Bazley's bounds for two electrons on a 4-sphere

Two electrons on the surface of a 4-sphere in ℝ⁵ have H = −½(∇₁² + ∇₂²) + V, with V = 8/r along the chord r, for unit radius. For a radius of 8 bohr the energy is E/64 hartree. E is the third level of symmetry ¹D°, whose states are functions of r times (x₁y₂ − x₂y₁)(z₁ − z₂) + (x₁z₂ − x₂z₁)(y₁ − y₂).

Bounds are rounded outwards (lower ones down, upper ones up). Gaps and other percentages come from the printed numbers.

Write the state as f(r) times the free state with orbital momenta 1 and 2. On f, H = 7 + K + V, and means ⟨…⟩ have the weight r⁷(4 − r²)² on [0, 2]. Here Krᵏ = ¼k(k + 12) rᵏ − k(k + 6) rᵏ⁻², so Kr² = −16 + 7r² and Kr⁴ = −40r² + 16r⁴. ⟨Krᵏ⟩ = 0 and ⟨r⟩ = 640/429 give ⟨r²⟩ = 16/7, ⟨r³⟩ = 512/143, ⟨r⁴⟩ = 40/7, ⟨r⁵⟩ = 2048/221, ⟨r⁶⟩ = 320/21, ⟨r⁷⟩ = 8192/323, ⟨r⁸⟩ = 128/3 and ⟨r⁹⟩ = 163840/2261.

K has eigenfunctions f₀ = 1, f₁ = 1 − (7/16)r² and f₂ = 1 − r² + (9/40)r⁴, at 0, 7 and 16, and ⟨f₁²⟩ = ⟨1 − (7/8)r² + (49/256)r⁴⟩ = 1 − 2 + 35/32 = 3/32 and ⟨f₂²⟩ = ⟨1 − 2r² + (29/20)r⁴ − (9/20)r⁶ + (81/1600)r⁸⟩ = 1 − 32/7 + 58/7 − 48/7 + 54/25 = 3/175. If P projects on the first n, Schwarz's inequality gives Bazley's V ≥ P(PV⁻¹P)⁻¹P. K plus this smaller operator is an n × n matrix with all other levels untouched, so its levels are lower bounds. V⁻¹ = r/8 needs
⟨f₀|r|f₀⟩ = ⟨r⟩ = 640/429
⟨f₀|r|f₁⟩ = ⟨r − (7/16)r³⟩ = 640/429 − 224/143 = −32/429
⟨f₁|r|f₁⟩ = ⟨r − (7/8)r³ + (49/256)r⁵⟩ = 640/429 − 448/143 + 392/221 = 88/663
⟨f₀|r|f₂⟩ = ⟨r − r³ + (9/40)r⁵⟩ = 640/429 − 512/143 + 2304/1105 = −128/36465
⟨f₁|r|f₂⟩ = ⟨r − (23/16)r³ + (53/80)r⁵ − (63/640)r⁷⟩ = 640/429 − 736/143 + 6784/1105 − 4032/1615 = −1696/138567
⟨f₂|r|f₂⟩ = ⟨r − 2r³ + (29/20)r⁵ − (9/20)r⁷ + (81/1600)r⁹⟩ = 640/429 − 1024/143 + 14848/1105 − 18432/1615 + 41472/11305 = 6016/255255.
Normalized, V⁻¹ ≈ [[0.1865, −0.03045, −0.003351], [−0.03045, 0.1770, −0.03816], [−0.003351, −0.03816, 0.1719]], which is inverted before rounding.
For n = 3, inverting and adding K gives [[5.536, 1.025, 0.336], [1.025, 13.125, 1.380], [0.336, 1.380, 22.132]], with third eigenvalue 22.353 < 27, so E − 7 ≥ 22.352.

Rayleigh–Ritz in the same functions gives upper bounds. Here are the bounds on E − 7, with gaps relative to V's shift of this level, about 6.59.
n | lower | upper | gap
3 | 22.352 | 22.991 | 9.7%
4 | 22.554 | 22.606 | 0.79%
8 | 22.58841 | 22.58924 | 0.013%
16 | 22.589121 | 22.589135 | 0.00021%
32 | 22.58913318 | 22.58913334 | 2.4×10⁻⁶%
The last step divides the gap by 0.00021/(2.4×10⁻⁶) ≈ 88 ≈ 2^6.5, and 95% of the rest is the lower bound's, measured from the middle of the final enclosure. Even functions miss the cusp f′(0)/f(0) = 8/7. Inner projections and Rayleigh–Ritz on 8 powers of r, odd ones included (30 ms), give 22.58913333166 ≤ E − 7 ≤ 22.58913333168. Altogether 29.58913333166 ≤ E ≤ 29.58913333168.